Bose–Hubbard model on the body-centred tetragonal lattice at fixed chemical potential: moment bootstrap

Each site of the infinite body-centred tetragonal lattice (square layers, each site above the centre of a square) holds any number of bosons, n = b†b. A site has 4 in-plane bonds and 8 interlayer bonds.
H = −Σ_in-plane (b_i†b_j + h.c.) − ½ Σ_interlayer (b_i†b_j + h.c.) + 30 Σ n_i(n_i − 1) − 24 Σ n_i.
Bound e, the lowest energy per site over all particle numbers.

Bounds and proved ranges are rounded outwards (lower ends down, upper ends up). Gaps come from the rounded bounds.

For a first lower bound, dropping (b_i − b_j)†(b_i − b_j) ≥ 0 from every bond leaves 30n(n − 1) − 32n on each site. For n = 0, 1, 2, … this convex function starts 0, −32, −4, 84, so e ≥ −32.

Trial states give the upper bounds −24 from mean-field theory, which has n = 1; −24.066 from a product of clusters of 4 sites. A pair gas starts from n = 1 everywhere, with energy −24. Exciting a bond to the normalized first-order correction to its two sites costs Δ = 60, with matrix element τ = 2 and 1 on in-plane and interlayer bonds. Let ψ be the square root of a distribution that excites disjoint bonds with weight y² each, y = 0.033 and 0.016. As ψ ≥ 0 and no off-diagonal element of H is positive, other hops can be dropped, and a bond that is excited with probability w adds at most w(Δ − 2τ/y). The monomer–dimer recursion gives w ≥ 0.001076 and 0.0002528. With 2 and 4 bonds per site that adds at most −0.197, so e ≤ −24.197.

The bootstrap works with the moments of a large periodic lattice's ground state, which stays a ground state when averaged over the space group, complex conjugation and the global phase. Let 1 be a neighbour of site 0 across an in-plane bond and 2 be a neighbour across an interlayer bond, and average over the choices. Then
e = −24⟨n⟩ + 30⟨b†²b²⟩ − 4⟨b₀†b₁⟩ − 4⟨b₀†b₂⟩.
Minimizing this under constraints that the ground state obeys gives a lower bound. For any operators O, the matrix ⟨O†O′⟩ is positive (positivity), and ⟨[H, O]⟩ = 0 (stationarity). As no O can lower the energy, the matrix G(O, O′) = ½⟨O†[H, O′] + O′†[H, O]⟩ is positive too (stability). For example,
G(b, b) = 24⟨n⟩ − 60⟨b†²b²⟩ + 4⟨b₀†b₁⟩ + 4⟨b₀†b₂⟩
G(b†, b†) = −24 + 96⟨n⟩ + 60⟨b†²b²⟩ − 4⟨b₀†b₁⟩ − 4⟨b₀†b₂⟩
G(n, n) = 4⟨b₀†b₁⟩ + 4⟨b₀†b₂⟩
G(b², b²) = −12⟨b†²b²⟩ − 120⟨b†³b³⟩ + 8⟨b₀†²b₀b₁⟩ + 8⟨b₀†²b₀b₂⟩
G(b†b², b†b²) = −36⟨b†²b²⟩ − 156⟨b†³b³⟩ − 60⟨b†⁴b⁴⟩ + 8⟨b₀†²b₀b₁⟩ + 8⟨b₀†²b₀b₂⟩ + 4⟨b₀†³b₀²b₁⟩ + 4⟨b₀†³b₀²b₂⟩
G(b†², b†²) = 24 + 768⟨n⟩ + 732⟨b†²b²⟩ + 120⟨b†³b³⟩ − 16⟨b₀†b₁⟩ − 16⟨b₀†b₂⟩ − 8⟨b₀†²b₀b₁⟩ − 8⟨b₀†²b₀b₂⟩
G(b, b†b²) = −36⟨b†²b²⟩ − 60⟨b†³b³⟩ + 4⟨b₀†²b₀b₁⟩ + 4⟨b₀†²b₀b₂⟩

The first rung is positivity for the operators 1, b₀², b₀³, and b, b† and n on site 0 and its 12 neighbours. Later rungs add stationarity and stability, which grow with the moments in use, and these groups of operators with their adjoints (not counting any that the first rung has):
hops (24 operators): b_i†b_j, n_j on bonds at site 0
cubics (122 operators): b_i, n_i b_i, n_i b_j, b_i†b_j² on the hops' bonds
pairs (49 operators): b_i², b_i b_j there
quartics (73 operators): b_i†²b_i², b_i†²b_i b_j, n_i n_j there
integers: ⟨O†(n₀ − m)(n₀ − m − 1)O′⟩ is positive, for m = 0…3 and O of degree 2 or less
Each dual certificate is checked in interval arithmetic. Its residual is controlled by a priori bounds ⟨b†ᵏbᵏ⟩ ≤ 1.6, 0.82, 0.19, 0.078, … for k = 1, 2, …, which follow from G(bᵏ, bᵏ) ≥ 0.

Each row keeps the earlier constraints. Where there was a choice, the first column shows the gap that each candidate would leave, and the best was taken. Gaps to −24.197 are relative to the size of the best trial state's retained hopping energy, which is 0.387.
gap if added | added | moments | largest matrix | e ≥ | gap | seconds (other candidates excluded)
– | first rung | 19 | 14 | −32.034 | 2025% | 0.04
– | stationarity and stability | 36 | 14 | −32.034 | 2025% | 0.04
hops 220%, cubics 107%, pairs 1991%, quartics 1157%, integers 2019%* | cubics | 202 | 74 | −24.612 | 107% | 0.3
hops 53%, pairs 103%, quartics 53%, integers 39% | integers | 367 | 74 | −24.348 | 39% | 0.8
hops 39%*, pairs 39%*, quartics 39% | quartics | 486 | 87 | −24.348 | 39% | 2
hops 35%, pairs 37% | hops | 2486 | 111 | −24.331 | 35% | 74
– | pairs | 2486 | 111 | −24.330 | 34% | 76
The last rung has 110 stationarity equations. Its gap is 167% without stability, 43% without cubics, 39%* without quartics, 37% without hops, 35% without integers, 35% without pairs and still 34% without stationarity. An asterisk means that the solver stalled short of the optimum, and the entry is the best that was certified with those constraints or some of them.

Some optimal moments of the first and last rungs follow. They are uncertified, and quantities at an optimum use their unrounded values. Extremizing a moment on the last rung, with the energy held below the best trial state's, proves a range for it. A dash marks a first-rung moment that isn't in e, or a range that wasn't calculated.
moment | first rung | last rung | proved range
⟨n⟩ | 1.033 | 0.999 | 0.987 to 1.004
⟨b†²b²⟩ | 0.034 | 0.019 | 0.006 to 0.025
⟨b₀†b₁⟩ | 1.03 | 0.13 | 0.05 to 0.16
⟨b₀†b₂⟩ | 1.033 | 0.098 | –
⟨n₀n₁⟩ | – | 0.995 | –
⟨b†³b³⟩ | – | 0.0001 | –
At the last optimum, G(b, b†b²)² ≤ G(b, b) G(b†b², b†b²) reads 0.191² ≤ 23.8 × 0.284. The bounds leave open whether the density is exactly 1. In all, −24.330 ≤ e ≤ −24.197. Fitted to the last rung's moments, the operator A ≈ b₀ + 15.2n₀b₀ − 0.12 Σ_in-plane b_j + 0.17 Σ_interlayer b_j + 0.081n₀ Σ_in-plane b_j + 0.075n₀ Σ_interlayer b_j − 2.12 Σ_in-plane n_j b_j − 1.98 Σ_interlayer n_j b_j has ⟨A†A⟩ = 0.00018 before rounding, against 1.0 for its first term alone, so its square is a nearly tight constraint.

With stationarity, stability, cubics, integers and quartics added, at other chemical potentials:
coefficient of Σ n | e ≥ | trial state's e | ⟨n⟩
6 | −0.243 | −0.157 | 0.07 to 0.25
−9 | −9.48 | −9.19 | 0.80 to 1.01
−39 | −39.35 | −39.19 | 0.994 to 1.049
−54 | −57.59 | −56.44 | 1.19 to 1.61